The 0–0 Franck–Condon factor for ⁷⁵As¹⁹F → ⁷⁵As¹⁹F⁺

In the photoionization of ⁷⁵As¹⁹F, each electronic state has a vibrational Hamiltonian H = −B d²/dρ² + V on ρ = r/rₑ > 0, where r is the bond length and z = 1 − 1/ρ. In cm⁻¹, for the reduced mass 15.155 u, without rotation or electron spin:

⁷⁵As¹⁹F (³Σ⁻): rₑ = 1.748 Å, B = 0.364, V = 331400z² − 392000z³ − 61000z⁴ − 785000z⁵ + 8500000z⁶, fitted to CCSD(T)/def2-TZVPP energies from 1.56 to 2.08 Å.
⁷⁵As¹⁹F⁺ (²Π): rₑ = 1.665 Å, B = 0.4012, V = 442800z² − 511000z³ − 248000z⁴ − 1099000z⁵ + 16000000z⁶, fitted to CCSD(T)/def2-TZVPP energies from 1.49 to 1.96 Å.

Outside those ranges each V is only made to keep a single well. These rounded numbers define the problem. Use energy bounds to enclose q, the squared overlap in r of the two exact ground states. All claims are about this model, not about experiment.

Bounds, including any figure marked "at least", are rounded outwards (lower ones down, upper ones up), with Eckart's ε − L and α rounded up, and β − L down. Percentages, ratios and ⟨V⟩ (as ε less the kinetic energy) come from the printed numbers, but ε − L for several functions does not.

If a trial state has energy ε, and L ≤ E₀ and ε < β ≤ E₁, then Eckart's inequality limits its angle α from the ground state: sin²α ≤ (ε − L)/(β − L), in radians. A better L is Temple's, ε − σ²/(β − ε), where σ² is the energy variance. Kratzer's potential D(z − η)² supplies a first L, and β, through its levels D(1 − η)²(1 − g/n²), with g = D/B and n = v + ½ + √(g + ¼).

For ⁷⁵As¹⁹F, V ≥ 250380z² (g = 687860) gives L = 301.7, and V ≥ 252000(z − 0.0009)² − 1 gives β = 903.6. The state ρ^953.9 exp(−952ρ) has kinetic energy 0.364·952²/1906.8 = 173.010 and ⟨V⟩ ≈ 173.591, so ε ≤ 346.601. Then sin²α ≤ 45.0/601.9, and α ≤ 0.277. Its energy variance is 136.0, so Temple's bound is L = 346.355, which gives sin²α ≤ 0.246/557.2 and α ≤ 0.0211. On a grid, uncertified, α = 0.0056.

For ⁷⁵As¹⁹F⁺, V ≥ 343500z² (g = 856180) gives L = 371.0, and V ≥ 346000(z − 0.0009)² − 2 gives β = 1111.1. The state ρ^1049.87 exp(−1048ρ) has kinetic energy 0.4012·1048²/2098.74 = 209.954 and ⟨V⟩ ≈ 210.656, so ε ≤ 420.610. Then sin²α ≤ 49.7/740.1, and α ≤ 0.263. Its energy variance is 172.9, so Temple's bound is L = 420.358, which gives sin²α ≤ 0.252/690.7 and α ≤ 0.0192. On a grid, uncertified, α = 0.0053.

In r the trial states decay as exp(−544.62243r) and exp(−629.42943r), and peak at 1.7515 and 1.6680 Å. With I(n, k) = Γ(n)/kⁿ their overlap is

I(2004.77, 1174.05186)/√(I(1908.8, 1089.24486)·I(2100.74, 1258.85886)) ≈ 0.54988 ≈ cos 0.98857.

Angles between states obey the triangle inequality, so with Temple's bounds the exact states are 0.98857 ± 0.0403 apart, and 0.266 ≤ q ≤ 0.340. The table's later rows mix in neighbouring powers of ρ, equally on both sides, and θ is the angle between the two trial states.

functions | L from | ε − L of ⁷⁵As¹⁹F | α of ⁷⁵As¹⁹F | ε − L of ⁷⁵As¹⁹F⁺ | α of ⁷⁵As¹⁹F⁺ | θ | q | width/0.303224 | time
1 | Kratzer | 45.0 | 0.277 | 49.7 | 0.263 | 0.9886 | [0.00, 0.82] | 270% | –
1 | Temple | 0.246 | 0.0211 | 0.252 | 0.0192 | 0.98857 | [0.266, 0.340] | 24% | 5 ms
3 | Temple | 0.245 | 0.0210 | 0.251 | 0.0191 | 0.98841 | [0.266, 0.340] | 24% | 7 ms
5 | Temple | 0.000124 | 0.000472 | 0.000103 | 0.000387 | 0.9876699 | [0.3024, 0.3040] | 0.53% | 10 ms
7 | Temple | 1.14×10⁻⁶ | 4.53×10⁻⁵ | 1.52×10⁻⁶ | 4.70×10⁻⁵ | 0.98766174 | [0.30312, 0.30330] | 0.059% | 20 ms
9 | Temple | 5.29×10⁻⁸ | 9.75×10⁻⁶ | 2.99×10⁻⁸ | 6.59×10⁻⁶ | 0.98766138 | [0.303193, 0.303224] | 0.010% | 30 ms

Three functions gain almost nothing over one. From 1 to 9 functions the sum of Temple's two gaps shrinks 6000000-fold, but that of the angles, which go as their square roots, only 2500-fold. In the last row ⁷⁵As¹⁹F contributes 60% of the total. Harmonic states exp(−a(r − rₑ)²/2), with a₁ = 312.279 and a₂ = 378.961 Å⁻² and centres 0.083 Å apart, would give q = [2√(a₁a₂)/(a₁ + a₂)]·exp(−0.083²a₁a₂/(a₁ + a₂)) ≈ 0.30603, too high by at least 0.0028. In the Franck–Condon approximation, at least 69.6% of the transitions leave ⁷⁵As¹⁹F⁺ vibrationally excited. The nine functions put the zero-point energies in [346.53488, 346.53489] and [420.54089, 420.54090], so it changes by an amount in [74.00600, 74.00602] cm⁻¹.

Gaps and ratios use the printed bounds unless stated. Intermediate decimals and uncertified values are each rounded from full precision.